Ground-state bootstrap of three planar rotors with cosine coupling

The angles φⱼ have period 2π, and nⱼ = −i ∂/∂φⱼ has no cut-off. H = n₁² + n₂² + n₃² + V, with
  V = cos φ₁ + cos φ₃ + 4 cos(φ₁ + φ₃) − 2 cos(φ₁ − φ₂).
Bound the ground energy E₀ on both sides.

Bounds, including derived ones, are rounded outwards (lower ones down, upper ones up). Gaps and growth factors come from the printed numbers.

The ground state is invariant under (φ₁, φ₂, φ₃) → (−φ₁, −φ₂, −φ₃). For an angle θ, write i[H, θ] = 2κm with [θ, m] = i, and V′ = i[m, V]. The stationarity of m sin tθ is the recursion 2κt⟨m cos tθ m⟩ = ⟨V′ sin tθ⟩ − ½κt³⟨cos tθ⟩. For instance, at t = 1:
  θ = φ₁ + φ₃: κ = 2, m = 0.5n₁ + 0.5n₃, V′ = −0.5 sin φ₁ − 0.5 sin φ₃ − 4 sin(φ₁ + φ₃) + sin(φ₁ − φ₂)
    ⟨m cos θ m⟩ = (−8 − ⟨cos φ₁⟩ − ⟨cos φ₃⟩ − 4⟨cos(φ₁ + φ₃)⟩ + 2⟨cos(φ₂ + φ₃)⟩ + ⟨cos(2φ₁ + φ₃)⟩ + ⟨cos(φ₁ + 2φ₃)⟩ + 8⟨cos(2φ₁ + 2φ₃)⟩ − 2⟨cos(2φ₁ − φ₂ + φ₃)⟩)/16
  θ = φ₁: κ = 1, m = n₁, V′ = −sin φ₁ − 4 sin(φ₁ + φ₃) + 2 sin(φ₁ − φ₂)
    ⟨m cos θ m⟩ = −0.25 − 0.25⟨cos φ₁⟩ + 0.5⟨cos φ₂⟩ − ⟨cos φ₃⟩ + 0.25⟨cos 2φ₁⟩ + ⟨cos(2φ₁ + φ₃)⟩ − 0.5⟨cos(2φ₁ − φ₂)⟩
  θ = φ₁ − φ₂: κ = 2, m = 0.5n₁ − 0.5n₂, V′ = −0.5 sin φ₁ − 2 sin(φ₁ + φ₃) + 2 sin(φ₁ − φ₂)
    ⟨m cos θ m⟩ = (4 − ⟨cos φ₂⟩ − 4⟨cos(φ₁ − φ₂)⟩ − 4⟨cos(φ₂ + φ₃)⟩ + ⟨cos(2φ₁ − φ₂)⟩ + 4⟨cos(2φ₁ − φ₂ + φ₃)⟩ − 4⟨cos(2φ₁ − 2φ₂)⟩)/16

For a real periodic F, H is the local energy ε = (H exp F)/exp F plus a positive form in the operators ∂ⱼ − ∂ⱼF. Take
  F = −0.2 cos φ₁ − 0.2 cos φ₃ − 0.8 cos(φ₁ + φ₃) + 0.5 cos(φ₁ − φ₂)
  ∂₁F = 0.2 sin φ₁ + 0.8 sin(φ₁ + φ₃) − 0.5 sin(φ₁ − φ₂)
  ∂₂F = 0.5 sin(φ₁ − φ₂)
  ∂₃F = 0.2 sin φ₃ + 0.8 sin(φ₁ + φ₃)
  ε = −0.93 + 0.64 cos φ₁ + 0.1 cos φ₂ + 0.64 cos φ₃ + 0.02 cos 2φ₁ + 2.4 cos(φ₁ + φ₃) − cos(φ₁ − φ₂) + 0.4 cos(φ₂ + φ₃) + 0.02 cos 2φ₃ + 0.16 cos(2φ₁ + φ₃) − 0.1 cos(2φ₁ − φ₂) + 0.16 cos(φ₁ + 2φ₃) + 0.64 cos(2φ₁ + 2φ₃) − 0.4 cos(2φ₁ − φ₂ + φ₃) + 0.25 cos(2φ₁ − 2φ₂)
A sum of squares proves ε ≥ −3.89, so E₀ ≥ −3.89. With more harmonics,
  F = −0.19 cos φ₁ − 0.3 cos φ₃ − 1.01 cos(φ₁ + φ₃) + 0.51 cos(φ₁ − φ₂) − 0.15 cos(φ₂ + φ₃) − 0.04 cos(2φ₁ + 2φ₃) + 0.03 cos(2φ₁ − φ₂ + φ₃)
  ε = −1.37485 + 0.507 cos φ₁ + 0.0519 cos φ₂ + 0.5081 cos φ₃ + 0.01805 cos 2φ₁ + 1.849 cos(φ₁ + φ₃) − 1.0406 cos(φ₁ − φ₂) + 0.2223 cos(φ₂ + φ₃) + 0.045 cos 2φ₃ + 0.1679 cos(2φ₁ + φ₃) − 0.0879 cos(2φ₁ − φ₂) + 0.2878 cos(φ₁ + 2φ₃) + 0.0114 cos(φ₁ − φ₂ + φ₃) + 0.045 cos(φ₂ + 2φ₃) + 0.7001 cos(2φ₁ + 2φ₃) − 0.3471 cos(2φ₁ − φ₂ + φ₃) + 0.2601 cos(2φ₁ − 2φ₂) + 0.1923 cos(φ₁ + φ₂ + 2φ₃) − 0.0765 cos(φ₁ − 2φ₂ − φ₃) + 0.0225 cos(2φ₂ + 2φ₃) + 0.0152 cos(3φ₁ + 2φ₃) − 0.0114 cos(3φ₁ − φ₂ + φ₃) + 0.024 cos(2φ₁ + 3φ₃) − 0.009 cos(2φ₁ − φ₂ + 2φ₃) + 0.1616 cos(3φ₁ + 3φ₃) − 0.1317 cos(3φ₁ − φ₂ + 2φ₃) + 0.0459 cos(3φ₁ − 2φ₂ + φ₃) + 0.012 cos(2φ₁ + φ₂ + 3φ₃) + 0.0064 cos(4φ₁ + 4φ₃) − 0.0072 cos(4φ₁ − φ₂ + 3φ₃) + 0.0027 cos(4φ₁ − 2φ₂ + 2φ₃)
Now ε ≥ −3.43, so E₀ ≥ −3.43.

At level L, an operator O combines products of up to L of V's exponentials, and of up to L − 1 with one nⱼ. Every state has ⟨O†O⟩ ≥ 0, and the ground state is stationary and has ⟨O†[H, O]⟩ ≥ 0 too. The least and greatest ⟨H⟩ that they allow bound E₀, by exactly checked semidefinite duals. The gap is from the lower bound to the best trial energy, relative to the energy gained from V, −E₀ ≈ 3.04.

L | operators | lower, from ⟨O†O⟩ alone | lower | upper | gap | seconds
1 | 12 | −3.49 | −3.37 | none | 0.11 | 0.1
2 | 62 | −3.084 | −3.052 | −1.86 | 0.0039 | 4

Trial states give E₀ ≤ −2.37 (a product state) and E₀ ≤ −3.040 (all |nⱼ| ≤ 9). With constraints left out at level 2:

restriction | lower | distance from the best trial energy grows by
no exponential multiplies an nⱼ | −3.123 | ×6.9
⟨O†[H, O]⟩ ≥ 0 only at level 1, stationarity kept | −3.082 | ×3.5
no product of two exponentials | −3.103 | ×5.3
no new operator uses φ₁ + φ₃ | −3.106 | ×5.5
no new operator uses φ₁ − φ₂ | −3.17 | ×11

The constraints bound other means too. The last two columns are uncertified.

mean of | certified at level 2, with ⟨H⟩ ≤ the trial energy | an optimum of ⟨O†O⟩ ≥ 0 at level 1 | product state
cos(φ₁ − φ₂) | [0.620, 0.670] | 0.67 | 0.60
cos(φ₁ + φ₃) | [−0.743, −0.717] | −0.73 | −0.64
cos φ₁ | [−0.26, −0.008] | −0.18 | −0.25
cos φ₃ | [−0.14, 0.11] | −0.073 | −0.0042
n₁² | [0.556, 0.614] | 0.44 | 0.71
n₁n₂ | [−0.224, −0.179] | −0.14 | 0 within 10⁻⁴
n₃² | [0.424, 0.480] | 0.35 | 0.56

O = −sin φ₁ − sin φ₃ + 0.1 sin(φ₁ + φ₃) has zero mean, ⟨O[H, O]⟩ ≤ 1.019 and ⟨O²⟩ ≥ 1.758, so E₁ − E₀ ≤ 0.580 (diagonalization gives 0.328). Second-order perturbation theory gives −6.00, which is provably too low.